Glauber dynamics of the Widom–Rowlinson mixture on the two-leg ladder

Every site of the two-leg ladder (each site has 2 leg bonds and 1 rung bond) has a particle A or B, or none (0). A configuration's weight has a factor 0 per bond that joins A to B and 1/3 per particle. At rate 1 each site is redrawn given the rest. Bound the generator's least nonzero decay rate Δ, for all large periodic systems whose length is a multiple of 6 cells.

All bounds and ranges are rounded outwards (lower limits down, upper ones up). The percentage width comes from the printed bounds.

Dobrushin's bound. A one-site difference between two coupled copies heals at rate 1. It spreads to a neighbour no faster than its influence, the total variation by which it changes that neighbour's law. So Δ ≥ 1 − Σ influence. Throughout, outside neighbours are treated as independent, even if shared or adjacent, which only adds cases. A site's law, as one neighbour (the partner) changes, with one row for each value of its odds, up to symmetry:
other neighbours | odds A:0:B without the partner | odds if the partner is A, 0, B | influence
leg bond:
leg A, rung B | 0:1:0 | 0:1:0, 0:1:0, 0:1:0 | 0
leg 0, rung 0 | 1:3:1 | 1:3:0, 1:3:1, 0:3:1 | 1/4
leg A, rung A | 1:3:0 | 1:3:0, 1:3:0, 0:1:0 | 1/4
rung bond:
leg AB | 0:1:0 | 0:1:0, 0:1:0, 0:1:0 | 0
leg 00 | 1:3:1 | 1:3:0, 1:3:1, 0:3:1 | 1/4
leg AA | 1:3:0 | 1:3:0, 1:3:0, 0:1:0 | 1/4
Here 1 − (2·1/4 + 1·1/4) gives Δ ≥ 1/4.

Pairs. Minus the generator is a sum H of projectors hₓ = 1 − (conditional average over site x), which commute unless adjacent, so H² ≥ H + Σ{h,h′} over bonds. Also {h,h′} ≥ −c(h + h′), with c the two sites' maximal correlation given the rest. The largest distinct values:
bond | their odds without each other | joint weights | c²
leg | 1:3:0, 0:3:1 | [[0,1,0], [0,3,1], [0,0,0]] | 1²/(1·4·4·1) = 1/16
rung | 1:3:0, 0:3:1 | [[0,1,0], [0,3,1], [0,0,0]] | 1²/(1·4·4·1) = 1/16
So the largest c on each bond equals the largest influence, and this gains nothing on Dobrushin.

Clusters. A semidefinite program shares the products in H² among the bonds and the connected sets of k sites, so that each set's Σb{h,h′} + Σah is ≥ 0 for every boundary. Then Δ ≥ 1 − Σa, summed over the sets that contain a site.
k | shapes | boundary cases | Δ ≥ (each a constant) | Δ ≥ (each a depends on the neighbours) | unknowns in the latter | seconds
2 | 2 | 18 | 0.249 | 0.249 | 14 | 0.03
3 | 2 | 96 | 0.327 | 0.354 | 66 | 0.2
Without the positive products of non-neighbours, k = 3 gives 0.284.

Upper bound. Δ ≤ ⟨H²⟩/⟨H⟩ for any test function. Take Σεₓuₓ, with u = 1, 0, −1 on A, 0, B and ε of one sign. With dₓ = hₓuₓ, the ratio is 1 + 2Σ_bonds Re(ε*ε′)⟨dd′⟩/Σ_sites |ε|²⟨d²⟩. Each average lies between its extremes over all boundary conditions of a surrounding patch:
patch | ⟨d²⟩ | ⟨dd′⟩ leg | ⟨dd′⟩ rung | Δ ≤
6 sites (0.02 s) | 0.233 to 0.286 | −0.0666 to −0.0368 | −0.0567 to −0.0375 | 0.612
10 sites (0.06 s) | 0.247 to 0.255 | −0.0438 to −0.0394 | −0.0416 to −0.0398 | 0.535
12 sites (0.3 s) | 0.25 to 0.255 | −0.0433 to −0.0419 | −0.0414 to −0.0404 | 0.513
Per cell, the last is 1 + (−4·0.0419 − 2·0.0404)/(2·0.255). So 0.354 ≤ Δ ≤ 0.513, a width of 31% of the upper bound.